Density-matrix bounds for isothiazole (C₃H₃NS) as the C1–H1 bond stretches, (8e, 8o)

The model geometry is planar Cs, with these bond lengths in Å: C1–C2 1.41; C1–C3 1.36; C2–N 1.31; N–S 1.63; C3–S 1.71; C1–H1 1.07; C2–H2 1.08; C3–H3 1.07. Angles: C3–C1–C2 110°, N–C2–C1 116°, H1–C1–C2 125°, H2–C2–C1 125°, H3–C3–C1 129°. From there C1–H1 is set to r = 0.9, 1.07, 1.3, 1.6, 1.8, 2.1 and 2.7 Å, the pieces moving rigidly. At each point H is the Coulomb Hamiltonian of 8 electrons in the 8 natural orbitals of a ¹A′ CASSCF/6-31G solution, with 18 inner orbitals (16 a′, 2 a″) kept full. This finite model is defined by its integrals in double precision, and its lower bounds say nothing about the continuum.

Orbitals at 1.07 Å (Cs labels; main atomic weights):
1 (a′): σ(C1–H1); H1 1s 30%, C1 2p 30%, C2 2p 12%
2 (a′): σ(C2–H2); H2 1s 31%, C2 2p 27%, H1 1s 13%
3 (a″): π(C–C); C1 2p 42%, C2 2p 32%
4 (a″): π(C2–N, C1–C3); N 2p 44%, C3 2p 28%
5 (a″): π*(C–N, N–S, C–S, C–C); N 2p 33%, C3 2p 27%, C2 2p 21%
6 (a″): π*(C–C); C1 2p 42%, C2 2p 30%
7 (a′): σ*(C2–H2); H2 1s 51%, C2 2p 22%
8 (a′): σ*(C1–H1); H1 1s 51%, C1 2p 22%

E(r) is H's lowest singlet eigenvalue, in millihartree (mEh) from −567.136 hartree. The correlation energy will mean its depth below the restricted Hartree–Fock solution of H that is reached from Φ, the closed-shell determinant of these orbitals with most weight in that state. How do the lower bounds hold up along this path, and do MP2 or coupled cluster fall below them?

Energy bounds are rounded outwards (lower ones down, upper ones up), and MP2, CCSD and CCSD(T) energies towards E. The bounds' gaps, and the percentages that follow, come from the printed numbers.

⟨H⟩ is linear in the one- and two-electron density matrices (the moments), so its minimum under conditions that every state obeys is a lower bound, here certified in interval arithmetic. The minimizing moments are called the optimum. With annihilators a, occupations n = a†a and their total N, ⟨B†B⟩ ≥ 0 for any linear combination B of monomials aa (D), a†a† (Q) or a†a (G). For aaa (T1) or a†aa (T2), the three-electron terms cancel in ⟨B†B + BB†⟩ ≥ 0. The moments are spin-invariant, and obey the sum rules ⟨X(N − 8)⟩ = ⟨XS_z⟩ = 0 for X = 1 or a†a.

Full CI gives the trial state Ψ (¹A′), which is numerically exact, so the gaps below are the lower bounds' own slack.
r | natural occupations | weight of Φ | correlation energy | E ≤
0.9 Å | 1.99 1.98 1.94 1.89 0.11 0.06 0.02 0.01 | 0.90 | 90.7 | −61.758
1.07 Å | 1.98 1.98 1.94 1.89 0.11 0.06 0.02 0.02 | 0.90 | 95.5 | −95.890
1.3 Å | 1.98 1.96 1.93 1.89 0.11 0.06 0.04 0.02 | 0.89 | 103 | −76.925
1.6 Å | 1.98 1.93 1.92 1.89 0.11 0.08 0.07 0.02 | 0.87 | 117 | −26.291
1.8 Å | 1.98 1.93 1.89 1.86 0.14 0.11 0.07 0.02 | 0.84 | 129 | 5.182
2.1 Å | 1.98 1.93 1.88 1.74 0.26 0.12 0.07 0.02 | 0.78 | 152 | 41.082
2.7 Å | 1.98 1.93 1.88 1.40 0.60 0.12 0.07 0.02 | 0.63 | 213 | 74.355

Lower bounds, with each gap as a share of the correlation energy:
r | DQ | DQG | DQG+T1 | DQG+T1+T2
0.9 Å | −351 (319%) | −70.89 (10%) | −63.301 (1.7%) | −61.862 (0.11%)
1.07 Å | −626 (555%) | −105.55 (10%) | −97.571 (1.8%) | −96.024 (0.14%)
1.3 Å | −795 (697%) | −87.30 (10%) | −78.97 (2.0%) | −77.120 (0.19%)
1.6 Å | −862 (714%) | −37.49 (9.6%) | −28.99 (2.3%) | −26.587 (0.25%)
1.8 Å | −863 (673%) | −6.47 (9.0%) | 2.10 (2.4%) | 4.826 (0.28%)
2.1 Å | −842 (581%) | 28.86 (8.0%) | 37.70 (2.2%) | 40.696 (0.25%)
2.7 Å | −791 (406%) | 62.12 (5.7%) | 71.13 (1.5%) | 73.999 (0.17%)
mean seconds | 0.3 | 0.7 | 1.5 | 9.7

Next is the DQG optimum, uncertified. An eigenvalue is the least value of a condition's mean square over B with coefficients of norm 1 (– if above −10⁻⁵).
r | DQG gap | largest difference from Ψ's occupations | T1 eigenvalue | T2 eigenvalue | gap closed by T1
0.9 Å | 9.132 | 0.0076 | −0.0077 | −0.013 | 83%
1.07 Å | 9.66 | 0.0080 | −0.0080 | −0.014 | 83%
1.3 Å | 10.375 | 0.0086 | −0.0087 | −0.014 | 80%
1.6 Å | 11.199 | 0.0097 | −0.0098 | −0.016 | 76%
1.8 Å | 11.652 | 0.010 | −0.011 | −0.017 | 74%
2.1 Å | 12.222 | 0.013 | −0.012 | −0.020 | 72%
2.7 Å | 12.235 | 0.014 | −0.017 | −0.026 | 74%

At 1.07 Å, Ψ has the leading weights |22220000⟩ 0.897, |22202000⟩ 0.034, |22111100⟩ 0.029 (digits are occupations of that point's natural orbitals, in order). The DQG optimum violates T1, for example on orbitals 3 [π(C–C)], 4 [π(C2–N, C1–C3)] and 5 [π*(C–N, N–S, C–S, C–C)]. Take B₁ = a₅↓a₄↑a₃↑ and B₂ = a₅↑a₄↓a₃↑ (braces are anticommutators).
rounded mean of | Ψ | DQG
{B₁†, B₁} = n₃↑n₄↑n₅↓ + (1−n₃↑)(1−n₄↑)(1−n₅↓) = 1 − n₃↑ − n₄↑ − n₅↓ + n₃↑n₄↑ + n₃↑n₅↓ + n₄↑n₅↓ | 0.004 | 0.002
{B₂†, B₂} = n₃↑n₄↓n₅↑ + (1−n₃↑)(1−n₄↓)(1−n₅↑) | 0.008 | 0.001
{B₁†, B₂} = [n₃↑ + (1−n₃↑)]a†₄↑a†₅↓a₅↑a₄↓ = a†₄↑a†₅↓a₅↑a₄↓ | 0.005 | 0.006
In the last column the cross term's size exceeds the Cauchy–Schwarz limit √(0.002×0.001) = 0.001. For B = B₁ − B₂, ⟨B†B + BB†⟩ = 0.002 + 0.001 − 2×0.006 = −0.009, against 0.002 in Ψ. Alone, this 2×2 block gives E ≥ −105.22, closing 3.4% of the gap.

That optimum also violates T2, for example on orbitals 3 [π(C–C)], 5 [π*(C–N, N–S, C–S, C–C)] and 6 [π*(C–C)]. Take B₁ = a†₆↓a₆↑a₅↑ and B₂ = a†₃↓a₅↑a₃↑.
rounded mean of | Ψ | DQG
{B₁†, B₁} = n₅↑n₆↑(1−n₆↓) + (1−n₅↑)(1−n₆↑)n₆↓ = n₆↓ + n₅↑n₆↑ − n₅↑n₆↓ − n₆↑n₆↓ | 0.0046 | 0.0027
{B₂†, B₂} = n₃↑(1−n₃↓)n₅↑ + (1−n₃↑)n₃↓(1−n₅↑) | 0.0089 | 0.0017
{B₁†, B₂} = −[n₅↑ + (1−n₅↑)]a†₃↓a†₆↑a₆↓a₃↑ = −a†₃↓a†₆↑a₆↓a₃↑ | −0.0043 | −0.0057
In the last column the cross term's size exceeds the Cauchy–Schwarz limit √(0.0027×0.0017) = 0.0021. For B = B₁ + B₂, ⟨B†B + BB†⟩ = 0.0027 + 0.0017 − 2×0.0057 = −0.0070, against 0.0049 in Ψ. Alone, this 2×2 block gives E ≥ −105.37, closing 1.9% of the gap.

At 2.7 Å, where the DQG gap is largest in mEh, Ψ has the leading weights |22220000⟩ 0.629, |22202000⟩ 0.262, |21120110⟩ 0.024. The DQG optimum violates T1, for example on orbitals 2 [π(C–C, C–N)], 3 [π(C2–N, C1–C3)] and 6 [π*(C–N, N–S, C–S, C–C)]. Take B₁ = a₆↓a₃↑a₂↑ and B₂ = a₆↑a₃↓a₂↑.
rounded mean of | Ψ | DQG
{B₁†, B₁} = n₂↑n₃↑n₆↓ + (1−n₂↑)(1−n₃↑)(1−n₆↓) = 1 − n₂↑ − n₃↑ − n₆↓ + n₂↑n₃↑ + n₂↑n₆↓ + n₃↑n₆↓ | 0.005 | 0.003
{B₂†, B₂} = n₂↑n₃↓n₆↑ + (1−n₂↑)(1−n₃↓)(1−n₆↑) | 0.010 | 0.001
{B₁†, B₂} = [n₂↑ + (1−n₂↑)]a†₃↑a†₆↓a₆↑a₃↓ = a†₃↑a†₆↓a₆↑a₃↓ | 0.006 | 0.007
In the last column the cross term's size exceeds the Cauchy–Schwarz limit √(0.003×0.001) = 0.002. For B = B₁ − B₂, ⟨B†B + BB†⟩ = 0.003 + 0.001 − 2×0.007 = −0.010, against 0.003 in Ψ. Alone, this 2×2 block gives E ≥ 62.37, closing 2.0% of the gap.

That optimum also violates T2, for example on orbitals 2 [π(C–C, C–N)], 4 [σ(C1–H1)], 5 [σ*(C1–H1)] and 7 [π*(C–C, C–N)]. Take B₁ = a†₄↓a₇↓a₄↑ and B₂ = a†₂↓a₅↓a₄↑.
rounded mean of | Ψ | DQG
{B₁†, B₁} = n₄↑(1−n₄↓)n₇↓ + (1−n₄↑)n₄↓(1−n₇↓) = n₄↓ − n₄↑n₄↓ + n₄↑n₇↓ − n₄↓n₇↓ | 0.008 | 0.002
{B₂†, B₂} = (1−n₂↓)n₄↑n₅↓ + n₂↓(1−n₄↑)(1−n₅↓) | 0.002 | −0.001
{B₁†, B₂} = −[n₄↑ + (1−n₄↑)]a†₂↓a†₇↓a₅↓a₄↓ = −a†₂↓a†₇↓a₅↓a₄↓ | 0.000 | −0.004
The last column's −0.001 for B₂ is already impossible, and the cross term makes it worse. For B = B₁ + B₂, ⟨B†B + BB†⟩ = 0.002 − 0.001 − 2×0.004 = −0.007, against 0.010 in Ψ. Alone, this 2×2 block gives E ≥ 62.18, closing 0.5% of the gap.

MP2, CCSD (iterated from the CISD amplitudes) and CCSD(T) are floating-point values for the same H, on the restricted Hartree–Fock solution that Φ relaxes to. A value below a lower bound is marked with the first rung that shows it. A ? means that the printed bounds do not decide. Unmarked values lie above E.
r | HOMO–LUMO gap (hartree) | MP2 | CCSD | CCSD(T)
0.9 Å | 0.53 | −26.3 | −61.52 | −61.753
1.07 Å | 0.53 | −58.7 | −95.63 | −95.874
1.3 Å | 0.53 | −36.5 | −76.62 | −76.890
1.6 Å | 0.53 | 20.7 | −25.93 | −26.233
1.8 Å | 0.53 | 58.4 | 5.57 | 5.239
2.1 Å | 0.44 | 106.6 | 41.43 | 41.069 ?
2.7 Å | 0.31 | 166.8 | 74.232 ? | 73.80 < DQG+T1+T2
CCSD(T) is below this H's exact energy at 2.7 Å, by at least 73.999 − 73.80 = 0.199 mEh (0.093% of the correlation energy).

One point's lower bound and another's upper bound enclose E(2.7 Å) − E(1.07 Å), which the trial energies put at 170.245.
conditions | at least | at most | width over that
DQG | 62.12 − (−95.890) = 158.01 | 74.355 − (−105.55) = 179.905 | 13%
DQG+T1 | 71.13 − (−95.890) = 167.02 | 74.355 − (−97.571) = 171.926 | 2.9%
DQG+T1+T2 | 73.999 − (−95.890) = 169.889 | 74.355 − (−96.024) = 170.379 | 0.29%
DQG proves that 1.07 Å is the lowest of these points in this orbital space, whereas DQ cannot rule out 0.9 Å, 1.3 Å, 1.6 Å, 1.8 Å, 2.1 Å or 2.7 Å.